The best order of 4 unequal line charges on a ring

4 classical particles move on a circle of radius 1: 2 of kind A (charge q = 1), 1 of kind B (charge q = 4) and 1 of kind C (charge q = 6). A pair at chord distance r adds −qq′ ln r. Find the order in the ground state, and enclose its energy E₀.

Bounds, including the cost of other orders, are rounded outwards (lower ones down, upper ones up), and the closest rival's energy down and its slack up. Percentages come from the printed bounds.

Clusters first. Each pair is best off diametrically opposite, which gives AA 1 × (−0.6931), AB 2 × (−2.7726), AC 2 × (−4.1589), BC 1 × (−16.6355). So E₀ ≥ −31.20. The sum of a triple's three such pair energies has the minimum (certified as below) AAB −5.306 (×1), AAC −7.903 (×1), ABC −20.618 (×2). Each pair lies in 2 triples, and dividing the total by 2 gives E₀ ≥ −27.23.

In a fixed cyclic order a pair's angle θ stays between 0 and 2π, and with r = 2 sin(θ/2) its energy has a second derivative of at least (1/4)qq′. Under shifts δ with Σqδ = 0, the pairs' Taylor terms ½ × (1/4)qq′(δ − δ′)² add up to (3/2)Σqδ², as Σq = 12. So trial angles with net torques G (per radian) bound their whole order by E ≥ E_trial − Σ (1/6)G²/q. Take ABAC at 0, 80, 160, 260 degrees. For each later particle, a row gives the distance, the pair energy and the torque on that particle, each calculated from the angles.
A₁ | 1.286, −1.00483, 2.384 | 1.97, −0.67784, 0.088 | 1.532, −2.55979, −2.517
B₂ | 1.286, −1.00483, 2.384 | 2, −16.63553, 0
A₃ | 1.532, −2.55979, 2.517
particle | G | slack
A₁ | 0.045 | 0.00034
B₂ | 0 | 0
A₃ | −0.045 | 0.00034
C₄ | 0 | 0
The rows' pair energies sum to −4.24246 − 17.64036 − 2.55979. The minimum for ABAC is therefore in [−24.44330, −24.44260].

trial for ABAC | lower | upper | gap/(Σ_pairs qq′)
equal spacing | −24.60 | −24.26 | 0.76%
equilibrium rounded to 5° | −24.44330 | −24.44260 | 0.0016%
equilibrium rounded to 1° | −24.44337 | −24.44260 | 0.0017%
equilibrium rounded to 0.1° | −24.4429856 | −24.4429837 | 4.2×10⁻⁶%
Here Σ_pairs qq′ = 45. Measured from the final upper bound, the cluster bounds leave 15% and 6.2%.

The closest rival, AABC, taken at 0, 40, 115, 260, has the torques −0.1306, −0.1408, 0.097, 0.1744, so it can't go below its energy less its slack, −24.3426 − 0.0074 = −24.35. Certifying all 2 orders (up to rotation and reflection) at their equilibria, in interval arithmetic, took under 0.01 s.
rank | order | spacings, each to the nearest degree | E, at least
1 | ABAC | 80, 80, 100, 100 | −24.4429848
2 | AABC | 40, 77, 145, 98 | −24.3470
The first equilibrium's energy is at most −24.4429847. So −24.4429848 ≤ E₀ ≤ −24.4429847, and the ground state is ABAC. Any inequivalent order costs at least 0.095 more, about 0.21% of Σ_pairs qq′.